Ground-state bootstrap of a Kerr oscillator with two-photon driving

A bosonic mode a has, with no cut-off on the number of quanta,
  H = 0.25a†³a³ − 0.5a†²a² − 4a†a + 0.5(a†² + a²) − 0.5(a†²a + a†a²).
Bound its lowest eigenvalue E₀ on both sides.

Bounds, including derived ones, are rounded outwards (lower ones down, upper ones up). Widths and growth factors come from the printed numbers, and keep two significant digits.

Means are taken in a ground state, averaged over complex conjugation, so they are real. The equation of motion is
  [a, H] = 0.75a†²a³ − a†a² − a†a − 0.5a² + a† − 4a
For y(m, n) = ⟨a†ᵐaⁿ⟩, stationarity is the recursion
  0.75(m − n) y(m + 2, n + 2) + 0.25(m − n)(3m + 3n − 7) y(m + 1, n + 1) − 0.5(m − 2n) y(m + 1, n) − 0.5(2m − n) y(m, n + 1) − n y(m + 1, n − 1) + 0.25(m − n)(m² + mn + n² − 5m − 5n − 12) y(m, n) + m y(m − 1, n + 1) + 0.5n(n − 1) y(m, n − 1) − 0.5m(m − 1) y(m − 1, n) − 0.5n(n − 1) y(m, n − 2) + 0.5m(m − 1) y(m − 2, n) = 0
Some of its first cases, as ⟨[O, H]⟩ = 0, are
  O = a: 0.75⟨a†²a³⟩ − ⟨a†a²⟩ − 0.5⟨a²⟩ − ⟨a†a⟩ − 3⟨a⟩ = 0
  O = a²: 1.5⟨a†²a⁴⟩ − 0.5⟨a†a³⟩ − ⟨a³⟩ − 2⟨a†a²⟩ − 9⟨a²⟩ + 2⟨a†a⟩ − ⟨a⟩ + 1 = 0
  O = a†a²: 0.75⟨a†³a⁴⟩ + 0.5⟨a†²a³⟩ − 1.5⟨a†²a²⟩ − ⟨a³⟩ − 3⟨a†a²⟩ − ⟨a†a⟩ + ⟨a⟩ = 0
  O = a³: 2.25⟨a†²a⁵⟩ + 1.5⟨a†a⁴⟩ − 1.5⟨a⁴⟩ − 3⟨a†a³⟩ − 13.5⟨a³⟩ + 3⟨a†a²⟩ − 3⟨a²⟩ + 3⟨a⟩ = 0
No operator lowers the ground energy, so ⟨O†[H, O]⟩ ≥ 0:
  O = a: −0.75⟨a†³a³⟩ + ⟨a†²a²⟩ + 1.5⟨a†a²⟩ − ⟨a²⟩ + 4⟨a†a⟩ ≥ 0
  O = a†: 0.75⟨a†³a³⟩ + 1.25⟨a†²a²⟩ − 1.5⟨a†a²⟩ + ⟨a²⟩ − 6⟨a†a⟩ − 2⟨a⟩ − 4 ≥ 0
  O = a†a: 0.5⟨a†a²⟩ − 2⟨a²⟩ ≥ 0
  O = a²: −1.5⟨a†⁴a⁴⟩ + 0.5⟨a†³a³⟩ + 3⟨a†²a³⟩ − 2⟨a†a³⟩ + 9⟨a†²a²⟩ + ⟨a†a²⟩ − ⟨a²⟩ ≥ 0
  O = a†²: 1.5⟨a†⁴a⁴⟩ + 11.5⟨a†³a³⟩ − 3⟨a†²a³⟩ + 2⟨a†a³⟩ + 6⟨a†²a²⟩ − 15⟨a†a²⟩ + 5⟨a²⟩ − 39⟨a†a⟩ − 12⟨a⟩ − 18 ≥ 0

For a short certificate, H equals −23.4 + v†Gv, where the positive pivots of G's Gaussian elimination show that it is a sum of squares:
  v = (a†a², a†a, a, a†, 1), G = [0.25, 0, −0.905, 0, −0.157; 0, 1.06, −0.121, −0.222, −4.68; −0.905, −0.121, 3.826, 0.5, 0.12; 0, −0.222, 0.5, 0.474, 0.102; −0.157, −4.68, 0.12, 0.102, 22.926], pivots ≈ 0.25, 1.1, 0.54, 0.0072, 0.35
So E₀ ≥ −23.4.

By themselves, squares O†O with O above degree 3 add nothing, since their leading terms can't cancel. They count in the rows that impose both ⟨O†O⟩ ≥ 0 and ⟨O†[H, O]⟩ ≥ 0. The table has the least and greatest ⟨H⟩ that the constraints allow, for all O up to a degree, from exactly checked semidefinite duals. The width between them is relative to 6.26, the best upper bound's gain over the best coherent state, whose energy is about −14.442.

constraints | free moments | lower | upper | width | seconds
squares only | 15 | −20.727 | none | — | 0.02
both, degree 3 | 17 | −20.727 | −18.61 | 0.34 | 0.08
both, degree 4 | 22 | −20.7110 | −20.18 | 0.085 | 0.1
both, degree 5 | 27 | −20.7072 | −20.70315 | 6.5×10⁻⁴ | 0.3
both, degree 6 | 32 | −20.70413487 | −20.70413485 | 3.2×10⁻⁹ | 0.7

A trial state with 70 oscillator states gives E₀ ≤ −20.70413485. With constraints left out at degree 5, each bound's distance from the opposite end of the best interval, [−20.70413487, −20.70413485], grows by the factor in brackets:

restriction | lower | upper
O above degree 3 only annihilates | −20.7126 (×2.8) | −18.69 (×2000)
O above degree 3 has at most one creation operator | −20.7101 (×1.9) | −19.59 (×1100)
⟨O†[H, O]⟩ ≥ 0 only to degree 4, stationarity kept | −20.7073 (×1.0) | −20.53 (×180)
⟨O†O⟩ only to degree 4 | −20.7081 (×1.3) | −20.59 (×120)

With ⟨H⟩ at most the trial state's energy, the constraints bound other means, beside uncertified values.

mean of | certified at degree 5 | an optimum with squares only
a†a | [4.6634, 4.6684] | 4.67
a†²a² | [17.481, 17.522] | 17.50
a† + a | [2.8672, 2.8751] | 2.85
a†² + a² | [0.747, 0.758] | 0.70

The best coherent state, rounded to a = 0.9 + 1.7i, gives E₀ ≤ −14.391. On the Fock states |2⟩, |4⟩, |5⟩, |6⟩, |7⟩,
  H = [−9, √3, 0, 0, 0; √3, −16, −2√5, 0.5√30, 0; 0, −2√5, −15, −2.5√6, 0.5√42; 0, 0.5√30, −2.5√6, −9, −3√7; 0, 0, 0.5√42, −3√7, 3.5],
and the vector (−0.12, 0.82, 1, 0.31, −0.03) gives E₀ ≤ −20.672. The ratio ⟨a†²a²⟩/⟨a†a⟩² is in [0.8021, 0.8058], so the number distribution is narrower than Poisson's.